Bounds without integrals for a Morse-like well

(a) A particle on the line has H = −d²/dx² + V with V = e^(−4x) − 16e^(−x) (ħ²/2m = 1). E₀ is its lowest energy. Enclose E₀ between the extremes of local energies.
(b) As in (a), with V = 9e^(−4x) − 16e^(−x).

Bounds are rounded outwards (lower ones down, upper ones up). Gaps and percentages come from the rounded numbers as printed.

(a) Put y = e^(−x) > 0, so that y′ = −y and V = y⁴ − 16y.

The positive function φ = exp(−∫W dx) has the local energy U = Hφ/φ = V + W′ − W². Barta's inequality gives E₀ ≥ inf U. If φ has finite energy, its energy is an average of U, so E₀ ≤ sup U too.

With W = by² + a, U = (1 − b²)y⁴ − (2ab + 2b)y² − 16y − a², and inf U is largest near a = 1.90 and b = −1.00. For W = 2 − y²,
  W′ = 2y² and W² = y⁴ − 4y² + 4
  U = 6y² − 16y − 4
  U + 44/3 = 6y² − 16y + 32/3 = 6(y − 4/3)² ≥ 0
so E₀ ≥ −44/3 > −14.67.

The same form can make sup U small instead. For W = 10/3 − 5y²/3,
  W′ = 10y²/3 and W² = 25y⁴/9 − 100y²/9 + 100/9
  U = −16y⁴/9 + 130y²/9 − 16y − 100/9
  −100/9 − U = 16y⁴/9 − 130y²/9 + 16y = (16/9)y²(y − 3/2)² + (16/3)y(y − 83/48)² + 23y/432 ≥ 0
so E₀ ≤ −100/9 < −11.11. Here W runs from −∞ to 10/3, so φ decays at both ends.

So −14.67 ≤ E₀ ≤ −11.11, a gap of 64% of the zero-point energy (5.59). Numerically (uncertified) E₀ ≈ −13.454. On the same scale the lower bound misses it by 22%, and the upper by 42%.

(b) Put y = e^(−x) > 0, so that y′ = −y and V = 9y⁴ − 16y.

With W = by² + a, U = (9 − b²)y⁴ − (2ab + 2b)y² − 16y − a², and inf U is largest near a = 1.15 and b = −3.00. For W = 1 − 3y²,
  W′ = 6y² and W² = 9y⁴ − 6y² + 1
  U = 12y² − 16y − 1
  U + 19/3 = 12y² − 16y + 16/3 = 12(y − 2/3)² ≥ 0
so E₀ ≥ −19/3 > −6.34.

The same form can make sup U small instead. For W = 2 − 5y²,
  W′ = 10y² and W² = 25y⁴ − 20y² + 4
  U = −16y⁴ + 30y² − 16y − 4
  −4 − U = 16y⁴ − 30y² + 16y = y(y − 3/4)²(16y + 15) + 9y(y − 11/12)² ≥ 0
so E₀ ≤ −4. Here W runs from −∞ to 2, so φ decays at both ends.

So −6.34 ≤ E₀ ≤ −4.00, a gap of 63% of the zero-point energy (3.71). Numerically (uncertified) E₀ ≈ −5.448. On the same scale the lower bound misses it by 24%, and the upper by 39%.